Two-photon Rabi model with a Kerr term: lowest level of a sector

A doublet (σz = ±1, σ₊ = σ₋† = |↑⟩⟨↓|) couples to an untruncated oscillator a. In units of a's quantum,
H = a†a + 0.1σz + 0.5a†²a² + 0.6(a² + a†²)(σ₊ + σ₋).
Enclose the lowest energy E among the states that H connects to |0,↓⟩ (no quanta).

Bounds are rounded outwards (lower ones down, upper ones up). Gaps, misses and percentage errors come from the printed numbers.

a²σ₊ annihilates |0,↓⟩, and a†²σ₊ and a†²σ₋ alternately generate |0,↓⟩, |2,↑⟩, |4,↓⟩, |6,↑⟩, |8,↓⟩, …. In this chain d(n) = ⟨n|H|n⟩ and β(n) = ⟨n−1|H|n⟩², counting sites from 0.
|4j,↓⟩: d(2j) = 4j − 0.1 + 0.5(4j)(4j−1) = 8j² + 2j − 0.1, β(2j) = 0.36(4j)(4j−1).
|4j+2,↑⟩: d(2j+1) = (4j+2) + 0.1 + 0.5(4j+2)(4j+1) = 8j² + 10j + 3.1, β(2j+1) = 0.36(4j+2)(4j+1).
Thus d = −0.1, 3.1, 9.9, 21.1, 35.9, 55.1, 77.9, 105.1, … and β = 0, 0.72, 4.32, 10.8, 20.16, 32.4, 47.52, 65.52, ….

For any weight q > 0, a link can lower the energy by at most qψ(n)² + (β/q)ψ(n−1)², by a completed square. So H ≥ diag R, with R(n) = d(n) − q(n) − β(n+1)/q(n+1) and q(0) = 0. The weights q(2j) = 1.25(4j) and q(2j+1) = 1.25(4j+2) give
R(2j) = 8j² + 2j − 0.1 − 1.25(4j) − 0.288(4j+1) = 8j² − 4.152j − 0.388,
R(2j+1) = 8j² + 10j + 3.1 − 1.25(4j+2) − 0.288(4j+3) = 8j² + 3.848j − 0.264.
So R = −0.388, −0.264, 3.46, 11.584, 23.308, … and E ≥ R(0) = −0.388.

Now keep sites 0 to 3 exact. For the tail, q(2j) = 2(4j) and q(2j+1) = 2(4j+2) give
R(2j) = 8j² + 2j − 0.1 − 2(4j) − 0.18(4j+1) = 8j² − 6.72j − 0.28,
R(2j+1) = 8j² + 10j + 3.1 − 2(4j+2) − 0.18(4j+3) = 8j² + 1.28j − 1.44.
Beyond site 3, R(n) ≥ R(4) = 18.28 ≥ x = −0.3405, so there the pivots of H − x, eliminated inwards by p(n) = d(n) − x − β(n+1)/p(n+1), are at least q(n). From q(4) = 16, rounding down:
p(3): 21.4405 − 20.16/16 → 20.1805
p(2): 10.2405 − 10.8/20.1805 → 9.7053
p(1): 3.4405 − 4.32/9.7053 → 2.9953
p(0): 0.2405 − 0.72/2.9953 → 0.0001
All are positive, so E ≥ −0.3405. The state ψ = (100, −28, 6, −1) has Σψ² = 10821 and Σdψ² = −1000 + 2430.4 + 356.4 + 21.1 = 1807.9, and the links subtract 2(2800√0.72 + 168√4.32 + 6√10.8) ≥ 5489.5, so ⟨H⟩ ≤ (1807.9 − 5489.5)/10821 ≤ −0.3402.

The coupling lowers the level by S = d(0) − E ≈ 0.240. Each row is a separate certificate, whose pivots keep more digits than the worked ones.
last site kept | lower (pivots) | upper (chain cut there) | gap/S | time
1 | −0.348 | −0.311 | 0.15 | 3 ms
2 | −0.3417 | −0.3386 | 0.013 | 4 ms
3 | −0.34038 | −0.34027 | 4.6e-4 | 4 ms
4 | −0.3403211 | −0.3403188 | 9.6e-6 | 4 ms
5 | −0.340319645 | −0.340319615 | 1.3e-7 | 3 ms

The bound −0.388 misses by 20% of S, of which 49% is ⟨R⟩ − R(0) and 51% the dropped squares. Uncertified, ⟨a†a⟩ ≈ 0.162 and ⟨σz⟩ ≈ −0.852.

Second-order perturbation theory about site 0 gives −0.1 − 0.72/3.2 ≈ −0.32500, which is too high by 6.4% of S. Fourth order adds (0.72/3.2²)(0.72/3.2 − 4.32/10) ≈ −0.01455, and the sum, −0.33955, is too high by 0.32% of S. Without the odd links (rotating-wave approximation) the lowest level is the unpaired |0,↓⟩, at −0.1, which is too high by 100% of S.

With the couplings scaled by λ, new round weights, and the miss and S taken from each row's upper bound:
λ | bound from the least R | E | its miss/S
0.25 | −0.115000 | [−0.114120, −0.114119] | 6.2%
0.5 | −0.16000 | [−0.15718, −0.15717] | 5.0%
1.5 | −0.7500 | [−0.6882, −0.6881] | 11%
2 | −2.180 | [−1.273, −1.272] | 77%
3 | −6.20 | [−3.49, −3.48] | 80%